Lowest level of a quantum-well structure with 150 meV barriers

In this cross-section the outer rectangles reach to infinity. The inner columns are 6, 3 and 6 nm wide, and the inner rows, from the top, 4, 8 and 5 nm high.

  1    2   [3]   4    5
  6   [7]  [8]  [9]  10
 11  [12] [13] [14] [15]
 16  [17] [18]  19   20
 21  [22]  23   24   25

Brackets mark the well material, with V = 0 and effective mass m = 0.067. Elsewhere V = 150 meV and m = 0.084. Bound the lowest level E of −∇·c∇ + V in the plane, where c = (38.1/m) meV·nm², and its binding energy below the continuum of the quantum wells. Then bound the probabilities of some well-occupied rectangles.

Bounds, including those on the binding energy and probabilities, are rounded outwards (lower ones down, upper ones up). Gaps, binding energies and the probabilities' ranges come from the printed bounds.

In meV and nm, c = 568.7 in the well and 453.6 outside. Motion along any one column or row costs at least that line's one-dimensional lowest level ε.

line | well widths | ε ≥
column 1, 6, 11, 16, 21 | no well | 150
column 2, 7, 12, 17, 22 | unbounded | 0
column 3, 8, 13, 18, 23 | unbounded | 0
column 4, 9, 14, 19, 24 | 12 nm | 20.8
column 5, 10, 15, 20, 25 | 8 nm | 36.1
row 1, 2, 3, 4, 5 | 3 nm | 93.3
row 6, 7, 8, 9, 10 | 15 nm | 14.9
row 11, 12, 13, 14, 15 | unbounded | 0
row 16, 17, 18, 19, 20 | 9 nm | 31
row 21, 22, 23, 24, 25 | 6 nm | 50.7

The outermost lines put the continuum's edge between 36.1231 and 36.1232. With ε as the potential along the other axis, and the smaller c throughout, the adiabatic bound is E ≥ 17.3 by columns and 15.7 by rows. Hard walls around a 15×12 nm rectangle give E ≤ 568.7×41π²/3600 ≤ 64.0, too high to show binding.

Hersch's method gives each shared border its own number p, and adds p∫ψ² over that border to the energy on one side and −p∫ψ² on the other, which changes nothing in total. Each rectangle then separates into intervals with these Robin coefficients at their ends (c∂ψ/∂n + pψ = 0), and E is at least the lowest rectangle's level. The table gives each interval's two coefficients and its ground state, with rounded constants and coordinates measured within the rectangle, and adds up the exact levels, each rounded down.

rectangle | x ends: ground state | y ends: ground state | level ≥
1 | (open, −146): exp(0.322x) | (−186, open): exp(−0.410y) | 150 − 47.0 − 76.3 = 26.7
2 | (146, −122): sinh(0.267x + 1.2) | (−203, open): exp(−0.448y) | 150 − 32.4 − 90.9 = 26.7
3 | (122, 99): cos(0.343x − 0.56) | (−152, open): exp(−0.267y) | 66.8 − 40.7 = 26.1
4 | (−99, 140): sinh(0.212(6−x) + 0.84) | (−216, open): exp(−0.476y) | 150 − 20.4 − 102.9 = 26.7
5 | (−140, open): exp(−0.309x) | (−191, open): exp(−0.421y) | 150 − 43.3 − 80.5 = 26.2
6 | (open, −249): exp(0.549x) | (−42, 186): sin(0.170(4−y) + 0.39) | 150 − 136.7 + 13.0 = 26.3
7 | (249, −38): sin(0.135x + 0.30) | (−48, 203): sin(0.166(4−y) + 0.44) | 10.4 + 15.7 = 26.1
8 | (38, 9): cos(0.162x − 0.39) | (−46, 152): sin(0.141(4−y) + 0.49) | 15.0 + 11.3 = 26.3
9 | (−9, 145): sin(0.154(6−x) + 0.54) | (−58, 216): sin(0.149(4−y) + 0.37) | 13.5 + 12.6 = 26.1
10 | (−145, open): exp(−0.320x) | (−187, 191): sinh(0.412(4−y) + 2.3) | 150 − 46.4 − 77.0 = 26.6
11 | (open, −244): exp(0.538x) | (30, 42): cos(0.133y − 0.46) | 150 − 131.3 + 8.0 = 26.7
12 | (244, −21): sin(0.164x + 0.37) | (49, 48): cos(0.138y − 0.56) | 15.3 + 10.8 = 26.1
13 | (21, 18): cos(0.150x − 0.24) | (80, 46): cos(0.153y − 0.74) | 12.7 + 13.3 = 26.0
14 | (−18, 68): cos(0.0960x + 0.32) | (190, 58): sin(0.192y + 0.52) | 5.2 + 20.9 = 26.1
15 | (−68, open): exp(−0.120x) | (235, 187): sin(0.246y + 0.54) | −8.2 + 34.2 = 26.0
16 | (open, −239): exp(0.527x) | (63, −30): sin(0.0691y + 0.46) | 150 − 126.0 + 2.1 = 26.1
17 | (239, 15): sin(0.207x + 0.46) | (105, −49): sin(0.0570y + 0.30) | 24.3 + 1.8 = 26.1
18 | (−15, 136): cos(0.230x + 0.11) | (186, −80): sinh(0.0817y + 0.26) | 30.1 − 3.8 = 26.3
19 | (−136, 24): cosh(0.310(6−x) + 0.17) | (154, −190): cosh(0.420y + 1.1) | 150 − 43.7 − 80.1 = 26.2
20 | (−24, open): exp(−0.0529x) | (233, −235): cosh(0.518y + 2.7) | 150 − 1.3 − 121.8 = 26.9
21 | (open, −228): exp(0.503x) | (open, −63): exp(0.139y) | 150 − 114.7 − 8.8 = 26.5
22 | (228, 150): cos(0.284x − 0.95) | (open, −105): exp(0.185y) | 45.8 − 19.4 = 26.4
23 | (−150, 178): sinh(0.321(3−x) + 1.2) | (open, −186): exp(0.410y) | 150 − 46.9 − 76.3 = 26.8
24 | (−178, 42): cosh(0.397(6−x) + 0.24) | (open, −154): exp(0.340y) | 150 − 71.4 − 52.3 = 26.3
25 | (−42, open): exp(−0.0926x) | (open, −233): exp(0.514y) | 150 − 3.9 − 119.7 = 26.4

Hence E ≥ 26.0, set by rectangles 13 and 15. Subdividing tightens this. Each row below uses the optimal p on its grid for the lower bound, and Rayleigh–Ritz with piecewise biquadratic functions for the upper one. Those end in exponential tails.

parts per inner side | per open side | numbers p | lower | upper | gap/binding | time
1 | 1 | 40 | 26.21 | 27.36 | 12% | 10 ms
2 | 2 | 180 | 26.61 | 26.86 | 2.7% | 30 ms
4 | 4 | 760 | 26.739 | 26.794 | 0.59% | 90 ms
8 | 8 | 3120 | 26.775 | 26.790 | 0.16% | 0.4 s
16 | 17 | 13284 | 26.7859 | 26.7895 | 0.039% | 2.5 s

It binds by 9.3336 to 9.3373 meV (the table divides by the first), where the adiabatic bound allows 18.9 and the certificate 10.2.

Add a potential ±v where the ground state has probability P. As a trial state it gives E(±v) ≤ E ± vP, so with E ≤ 26.7895, Hersch's lower bounds on E(+v) and E(−v) confine P.

place | v | E(+v) ≥ | E(−v) ≥ | proved range of P | best trial state
14 | 2 | 27.2396 | 26.2945 | 22.5% to 24.8% | 23.6%
12 | 2 | 27.1526 | 26.3814 | 18.1% to 20.5% | 19.3%
13 | 2 | 27.1110 | 26.4342 | 16.0% to 17.8% | 16.9%
15 | 1 | 26.8622 | 26.6832 | 7.2% to 10.7% | 8.9%
the barrier | 5 | 27.0201 | 26.5225 | 4.6% to 5.4% | 5.0%